A moment bootstrap for the Hubbard model with exchange on the kagome lattice at n = 5/6

Spin-½ electrons move on an infinite two-dimensional lattice with sites A, B and C in each cell. Each cell's bonds, with the far end's cell offset in brackets, are A–B, A–C, B–C, B–A(1,0), C–A(0,1), B–C(1,−1). Each site has four bonds.

  H = Σ_bonds [−t T_ij + J S_i·S_j] + Σ_sites U d_i,

with T_ij = Σ_σ (c†_iσ c_jσ + h.c.), n_i = n_i↑ + n_i↓, d_i = n_i↑ n_i↓ and S_i the spin at i. Here t = 1, J = 0.4 and U = 8. There are n = 5/6 electrons per site, or 5/2 per cell, and e is the ground-state energy per site. Which families of operators raise the lower bound on e most?

Bounds on e are rounded outwards (lower ones down, upper ones up). Gaps and percentages come from the rounded bounds.

For any operators O_a, the matrix ⟨O_a† O_b⟩ is positive semidefinite. The expectation values (moments) of a ground state averaged over the symmetries of H obey this. So the least energy of all symmetric moments that do, and that have the given density, is a lower bound, which a sum of squares certifies. Sites are named by position, so B10 is site B of cell (1,0). The equation of motion
  [c↑(A11), H] = −[c↑(B01) + c↑(C10) + c↑(B11) + c↑(C11)] + 8 n↓(A11) c↑(A11) + 0.2([S(B01) + S(C10) + S(B11) + S(C11)]·σ c(A11))↑
suggests which O to try, with σ the Pauli matrices.

Positive density matrices on single bonds, kept throughout, give e ≥ −2.6095. At that optimum the amplitudes g = ⟨c†_i↑ c_j↑⟩ around a site have Σg² = 4 × 0.372² ≈ 0.554, above Pauli's limit ⟨n↑⟩(1 − ⟨n↑⟩) = 0.417 × 0.583 ≈ 0.243. Operators are taken from windows: those of radius 0 to 2, counted in bonds, around the sites A00 B00 hold 2, 7 and 17 sites. Taking as O every c_i and c†_i in the largest window gives −2.0638. That optimum has Σg² = 4 × 0.2266² ≈ 0.205. The site is empty, spin up, spin down or doubly occupied with probabilities 0.183, 0.4005, 0.4005 and 0.016, for which Cauchy–Schwarz allows 0.4005(√0.183 + √0.016)² ≈ 0.123, so no state has these moments. Adding b_iσ = (2n_i,−σ − 1)c_iσ gives −1.5170. With windows of radius 0, 1 and 2 this bound is −2.6095, −1.5573 and −1.5170.

Upper bounds come from trial states. Uncorrelated sites, filled at random so as to minimize just the on-site terms, have energy 0. A Hartree–Fock state (local spins up to 0.35, hardly any net spin) gives e ≤ −0.7680. Separate strips holding 8/9 of the bonds, in matrix-product states of bond dimension 120, give e ≤ −0.9844. A gap is the distance from a lower bound to −0.9844, relative to the energy 0.9844 gained over the uncorrelated sites.

Each round now tries every remaining family and keeps the best. One-site operators fill the window of radius 2, and the others that of radius 1, which has 9 bonds. Here a pair i, j is a bond; a triple i, j, k is any three connected sites; l is two bonds from i; ñ_i = n_i − 1. Adjoints and all spin components are included. The 3-site ρ is the density matrix of the sites A00 B00 C00, A01 B01 C10 and A00 B00 A10. A ground state also has ⟨[H, O]⟩ = 0, which is tried for number-conserving O of low degree whose equation needs no new moments. Trials above a size limit were skipped. Each entry is the rise of the rounded lower bound, in percent of the distance 0.5326 from −1.5170 to the upper bound, and 0 stands for anything under 0.05.
family | new moments at first | round 1 | round 2 | round 3 | round 4 | round 5 | round 6
{n_i, n_i², S_i, c†_i c_j} | 149 | 32.1 | 0 | 0 | 0.1 | 0 | 0
{c_i c_i, c_i c_j} | 53 | 0 | 0 | 0 | 0 | 0 | 0
ñ_i c_j | 105 | 0.8 | 1.6 | 0.6 | 0.6 | 0.6 | kept
S_i c_j | 132 | 51.3 | kept | kept | kept | kept | kept
c†_i c_j c_j | 106 | 0 | 0.4 | 0.2 | 0.2 | 0.2 | 0.2
S_i S_j | 29 | 22.8 | 0 | 0 | 0 | 0 | 0
S_i b_j | 132 | 44.2 | 3.6 | kept | kept | kept | kept
c†_i c_j c_k | 793 | 32.8 | 2.0 | not tried | not tried | not tried | not tried
c_i c_j c_k | 150 | 26.6 | 0 | 0 | 0 | 0 | 0
c_i c_l | 30 | 0 | 0 | 0 | 0 | 0 | 0
S_i c_l | 175 | 4.0 | 2.6 | 2.1 | kept | kept | kept
3-site ρ | 114 | 34.2 | 0.5 | 0.6 | 0.8 | kept | kept
⟨[H, O]⟩ = 0 | 0 | no equations | 0 | 0 | 0 | 0 | 0
Most of what S_i b_j offered in round 1 is also supplied by S_i c_j. Most of what 3-site ρ offered in round 1 is also supplied by S_i c_j.

In the ladder each row adds to those above it. The last columns are some uncertified means at one optimum. Sums and limits use their unrounded values.
added | moments | largest matrix | seconds for this solve alone | lower bound | gap | d_i | T_ij | S_i·S_j | Σg² | its Cauchy–Schwarz limit
bonds only | 10 | 4 | <0.1 | −2.6095 | 165% | 0.084 | 1.489 | −0.375 | 0.554 | 0.208
c_i | 23 | 17 | <0.1 | −2.0638 | 110% | 0.016 | 0.906 | −0.476 | 0.205 | 0.123
b_i | 53 | 34 | <0.1 | −1.5170 | 54% | 0.033 | 0.706 | −0.463 | 0.125 | 0.152
S_i c_j | 185 | 52 | 0.2 | −1.2440 | 26% | 0.037 | 0.698 | −0.183 | 0.122 | 0.158
S_i b_j | 403 | 70 | 0.6 | −1.2246 | 24% | 0.040 | 0.699 | −0.179 | 0.122 | 0.161
S_i c_l | 705 | 86 | 1 | −1.2133 | 23% | 0.040 | 0.698 | −0.175 | 0.122 | 0.162
3-site ρ | 775 | 86 | 1 | −1.2092 | 23% | 0.040 | 0.696 | −0.175 | 0.121 | 0.162
ñ_i c_j | 997 | 104 | 2 | −1.2060 | 23% | 0.040 | 0.695 | −0.175 | 0.121 | 0.162
c†_i c_j c_j | 1261 | 122 | 3 | −1.2050 | 22% | 0.040 | 0.694 | −0.175 | 0.120 | 0.162
A spin with four neighbours has Σ_j S_i·S_j ≥ −1.5. In the row 'b_i', a site holds a spin with probability 0.767, which allows −1.151, yet the sum is −1.854. The later rows respect this to 0.01.

From the bound −1.2050 after round 6, leaving out c_i costs 0.1134; b_i costs 0.0853; S_i c_j costs 0.0322; S_i b_j costs 0.0133; S_i c_l costs 0.0113; 3-site ρ costs 0.0040; ñ_i c_j costs 0.0031; c†_i c_j c_j costs 0.0010.

The gap 0.2206 of the best bound splits among the terms of H by the difference of their uncertified means:
term | coefficient per site | mean in the bound | in the best trial state | part of the gap
d_i | 8 | 0.0403 | 0.0357 | −0.037
T_ij | −2 | 0.6938 | 0.5775 | 0.233
S_i·S_j | 0.8 | −0.1750 | −0.1438 | 0.025

Result: −1.2050 ≤ e ≤ −0.9844, a gap of 22%. The best mean-field energy found, −0.7680, is too high by 0.2164 to 0.4370.